Ising model on the centred square lattice, with J₁, J₂, J₃′ and h

The infinite centred square lattice consists of the integer points (x, y), of type A where x + y is even and B where it is odd, with metric R² = x² + y². Each site has a spin σ = ±1, and H = Σ J σᵢσⱼ − Σ h σᵢ, counting each pair once, with couplings labelled by symmetry class.

class | R² | example | pairs per site
1 | 1 | (0,0) to (1,0), A–B | 2
2 | 2 | (0,0) to (1,1), A–A | 1
3′ | 4 | (−1,0) to (1,0), B–B | 1

Bound the ground-state energy per site, E₀, for (J₁, J₂, J₃′, h) = (3, 3, 3, 2), (5, 4, 1, 10), (3, 1, 1, 7), (−2, −1, 1, 2), (2, −1, 1, 9) and (20, 13, 6, 20).

With spatial averages M = ⟨σ⟩ and C = ⟨σᵢσⱼ⟩, the energy per site is E = 2J₁C₁ + J₂C₂ + J₃′C₃′ − (1/2)hM_A − (1/2)hM_B. An inequality that holds in every state of a small cluster can be averaged over all the cluster's symmetry images. That makes it a linear constraint on these moments in any configuration, periodic or not. Below, a, b, c, … are the values on a cluster's sites, in order, and brackets give the classes of their pairs. Each step adds a constraint that the last optimum violates, and minimizes E again. The steps were picked from a wider search, with the final certificate known.

For (3, 3, 3, 2), E = −M_A − M_B + 6C₁ + 3C₂ + 3C₃′. Term by term, E ≥ −14 at the moments (M_A, M_B, C₁, C₂, C₃′) = (1, 1, −1, −1, −1).
On the pair a (0,0), b (1,1) [types AA; in class 2], L₁ = ⟨(1−a)(1−b)⟩ = 1 − 2M_A + C₂ ≥ 0. It was −2 at the last optimum; now linear programming gives E ≥ −13 at (0, 1, −1, −1, −1).
On (−1,0), (1,0) [types BB; in class 3′], L₂ = ⟨(1−a)(1−b)⟩ = 1 − 2M_B + C₃′ ≥ 0. It was −2; now E ≥ −12 at (0, 0, −1, −1, −1).
On the straight row a (−1,0), b (0,0), c (1,0) [types BAB; ab, bc in class 1; ac in 3′], ⟨(a+b+c)²⟩ = 3 + 4C₁ + 2C₃′ ≥ 1, as the sum is odd, so L₃ = 1 + 2C₁ + C₃′ ≥ 0. It was −2; now E ≥ −7 at (0, 1, −1, −1, 1).
On (0,0), (1,0), (1,1) [types ABA; ab, bc in 1; ac in 2], (a+b+c)² ≥ 1 gives L₄ = 1 + 2C₁ + C₂ ≥ 0. It was −2; now E ≥ −6 at (0, 0, 0, −1, −1).
The certificate is E + 6 = (1/2)L₁ + (1/2)L₂ + (5/2)L₃ + (1/2)L₄ + 2(1 + C₂), in which no term is negative. From above, a search of periodic cells suggests σ = −1 only at (0,0), (1,0), (0,2), (0,3), with periods (2,2), (2,−2) (8-site 2×2 cell). Per cell 8 of 16, 8 of 8 and 8 of 8 pairs are antiparallel, which matches the optimum, so E₀ = −6.
Relative to the ordering energy (a uniformly random configuration’s energy minus this one’s), 6, the gap went 133%, 117%, 100%, 17%, 0, and dropping one constraint reopens it to 17% (L₁), 17% (L₂), 17% (L₃) or 17% (L₄). For general couplings the multipliers are h/4 on L₁, h/4 on L₂, (4J₃′ − h)/4 on L₃, (4J₁ − 4J₃′ + h)/4 on L₄ and (2J₂ + 2J₃′ − 2J₁ − h)/2 on (1 + C₂). Varying J₂ alone, the proof holds for J₂ ≥ 1.

For (5, 4, 1, 10), E = −5M_A − 5M_B + 10C₁ + 4C₂ + C₃′. With L₁ to L₄, E ≥ −15 at (1, 1, −1, 1, 1).
On (0,0), (1,0) [types AB; in class 1], L₅ = ⟨(1−a)(1−b)⟩ = 1 − M_A − M_B + C₁ ≥ 0. It was −2; now E ≥ −25/3 at (1/3, 1/3, −1/3, −1/3, −1/3).
On a (−1,0), b (0,0), c (1,0), d (0,1), e (1,1) [types BABBA], add these lines, whose means follow the arrows:
  −2(b + e) → −4M_A
  −(a + d) − 2c → −4M_B
  2(bc + ce + de) + ab + bd → 8C₁
  2be → 2C₂
  ac → C₃′
  cd − ad → 0, in a further class 2′, with R² = 2
Over 2⁵ states the least sum is −5, so L₆ = 5 − 4M_A − 4M_B + 8C₁ + 2C₂ + C₃′ ≥ 0. It was −4/3; now E ≥ −8 at (0, 1, 0, −1, 1).
The certificate is E + 8 = (5/4)L₆ + (3/2)(1 + C₂) + (1/4)(1 − C₃′). Take σ = −1 only at (0,0), with periods (2,0), (0,2) (4-site √2×√2 cell). Per cell 4 of 8, 4 of 4 and 0 of 4 pairs are antiparallel, which matches the optimum, so E₀ = −8.
Relative to the ordering energy, 8, the gap went 88%, 4.2%, 0, and dropping one constraint reopens it to 4.2% (L₆). The simpler choice of σ = −1 on type A and σ = +1 on type B has moments (−1, 1, −1, 1, 1), so the certificate's nonzero term is 1 + C₂ = 2, and it lies (3/2)·2 = 3 above the lower bound.

For (3, 1, 1, 7), E = −(7/2)M_A − (7/2)M_B + 6C₁ + C₂ + C₃′. With L₁ to L₆, E ≥ −22/5 at (3/5, 1/5, −1/5, 1/5, −3/5).
On a (−1,0), b (0,0), c (1,0), d (1,1), e (−1,2), f (1,2) [types BABABB], add:
  −3(b + d) → −6M_A
  e − 2(a + f) − 3c → −6M_B
  2(bc + cd) + ab + df → 6C₁
  2bd → 2C₂
  ac + cf → 2C₃′
  ad + bf − (be + de) → 0, in a further class 4, with R² = 5
  af − ce → 0, in a further class 5′, with R² = 8
Over 2⁶ states the least sum is −6, so L₇ = 3 − 3M_A − 3M_B + 3C₁ + C₂ + C₃′ ≥ 0. It was −2/5; now E ≥ −13/3 at (2/3, 0, −1/3, 1/3, −1/3).
The certificate is E + 13/3 = (5/12)L₃ + (4/3)L₅ + (5/12)L₆ + (1/6)L₇. Take σ = −1 only where x − y ≡ 0 mod 3 (6-site cell). Per cell 8 of 12, 2 of 6 and 4 of 6 pairs are antiparallel, and the moments are (1/3, 1/3, −1/3, 1/3, −1/3), so E₀ = −13/3.
Relative to the ordering energy, 13/3, the gap went 1.5%, 0, and dropping one constraint reopens it to 9.6% (L₃), 8.8% (L₅), 9.6% (L₆) or 1.5% (L₇). The simpler choice of σ = −1 on type A and σ = +1 on type B has moments (−1, 1, −1, 1, 1), so the certificate's nonzero term is L₇ = 2, and it lies (1/6)·2 = 1/3 above the lower bound.

For (−2, −1, 1, 2), E = −M_A − M_B − 4C₁ − C₂ + C₃′. With L₁ to L₇, E ≥ −7 at (1, 0, 1, 1, −1).
On the sites of L₅, L₈ = ⟨(1−a)(1+b)⟩ = 1 − M_A + M_B − C₁ ≥ 0. It was −1; now E ≥ −6 at (1, 1, 1, 1, 1).
The certificate is E + 6 = L₂ + L₈ + 3(1 − C₁) + (1 − C₂). Take σ = +1 everywhere. Per cell 0 of 4, 0 of 2 and 0 of 2 pairs are antiparallel, which matches the optimum, so E₀ = −6.
Relative to the ordering energy, 6, the gap went 17%, 0, and dropping one constraint reopens it to 33% (L₂) or 17% (L₈). For general couplings the multipliers are J₃′ on L₂, (4J₃′ − h)/2 on L₈, h − 2J₃′ on (1 − M_A), (h − 4J₁ − 4J₃′)/2 on (1 − C₁) and −J₂ on (1 − C₂). Varying h alone, the proof holds for 2 ≤ h ≤ 4.

For (2, −1, 1, 9), E = −(9/2)M_A − (9/2)M_B + 4C₁ − C₂ + C₃′. With L₁ to L₈, E ≥ −13/2 at (1, 0, 0, 1, −1).
The certificate is E + 13/2 = (1/4)L₂ + 4L₅ + (1/2)(1 − M_A) + (1 − C₂) + (3/4)(1 + C₃′). Take σ = −1 only where x − y ≡ 1 mod 4 (4-site cell). Per cell 4 of 8, 0 of 4 and 4 of 4 pairs are antiparallel, which matches the optimum, so E₀ = −13/2.
Relative to the ordering energy, 13/2, dropping one constraint reopens the gap to 7.7% (L₂) or 18% (L₅). As M_B = −(1/2)L₂ + (1/2)(1 + C₃′), any configuration within ε of E₀ has −2ε ≤ M_B ≤ (2/3)ε.

For (20, 13, 6, 20), E = −10M_A − 10M_B + 40C₁ + 13C₂ + 6C₃′. With L₁ to L₈, E ≥ −117/5 at (1/5, 1/5, −1/5, −3/5, −3/5).
On a (0,0), b (1,0), c (2,0), d (0,1), e (1,1), f (2,1) [types ABABAB], add:
  −(a + c + e) → −3M_A
  −(b + d + f) → −3M_B
  ab + ad + bc + be + cf + de + ef → 7C₁
  ae + ce → 2C₂
  df → C₃′
Over 2⁶ states the least sum is −4, so L₉ = 4 − 3M_A − 3M_B + 7C₁ + 2C₂ + C₃′ ≥ 0. It was −2/5; now E ≥ −155/7 at (1/7, 1/7, −1/7, −5/7, −5/7).
On a (0,−1), b (2,−1), c (0,0), d (1,0), e (0,1), f (1,1), g (2,1) [types BBABBAB], add:
  −(c + f) → −2M_A
  −(a + g) − 2e → −4M_B
  3(ce + ef) + ac + cd + df + fg → 10C₁
  2cf → 2C₂
  2(ae + eg) → 4C₃′
  de − bd → 0, in class 2′
  af + cg − (bc + bf) → 0, in class 4
  ag − be → 0, in class 5′
Over 2⁷ states the least sum is −6, so L₁₀ = 3 − M_A − 2M_B + 5C₁ + C₂ + 2C₃′ ≥ 0. It was −2/7; now E ≥ −22 at (1/4, 0, −1/4, −1/2, −1/2).
On a (0,−1), b (1,−1), c (2,−1), d (−1,0), e (0,0), f (1,0), g (2,0), k (0,1), l (1,1), m (2,1) [types BABBABABAB], add:
  −g − 3(b + l) − 5e → −12M_A
  −2(a + d + k) − 4f → −10M_B
  6ef + 4(ab + ae + bf + de + ek + fl + kl) + 2(bc + fg + lm) → 40C₁
  5(be + el) + bg + gl → 12C₂
  2(ac + ak + df + km) → 8C₃′
  2(ad + dk) − 2(cf + fm) → 0, in class 2′
  eg − bl → 0, in a further class 3, with R² = 4
  2(bd + dl) − 2(bm + cl) → 0, in class 4
Over 2¹⁰ states the least sum is −22, so L₁₁ = 11 − 6M_A − 5M_B + 20C₁ + 6C₂ + 4C₃′ ≥ 0. It was −1/2; now E ≥ −109/5 at (0, 1/5, −2/5, −1/5, −1/5).
The certificate is E + 109/5 = (6/5)L₃ + (27/5)L₄ + (12/5)L₉ + (2/5)L₁₀ + (2/5)L₁₁. Take σ = −1 only at (0,0), (1,0), (3,0), (2,1), (0,2), (2,2), (1,3), (0,4), (0,5), with periods (4,−2), (2,4) (20-site √10×√10 cell). Per cell 28 of 40, 12 of 20 and 12 of 20 pairs are antiparallel, which matches the optimum, so E₀ = −109/5.
Relative to the ordering energy, 109/5, the gap went 7.3%, 1.6%, 0.92%, 0, and dropping one constraint reopens it to 3.0% (L₃), 24% (L₄), 2.4% (L₉), 0.41% (L₁₀) or 0.92% (L₁₁). As M_A = (1/2)L₃ + (3/2)L₄ + (1/2)L₉ + (1/2)L₁₀ − (1/2)L₁₁, any configuration within ε of E₀ has −(5/4)ε ≤ M_A ≤ (5/4)ε.

The searches whose results were kept took 2 s.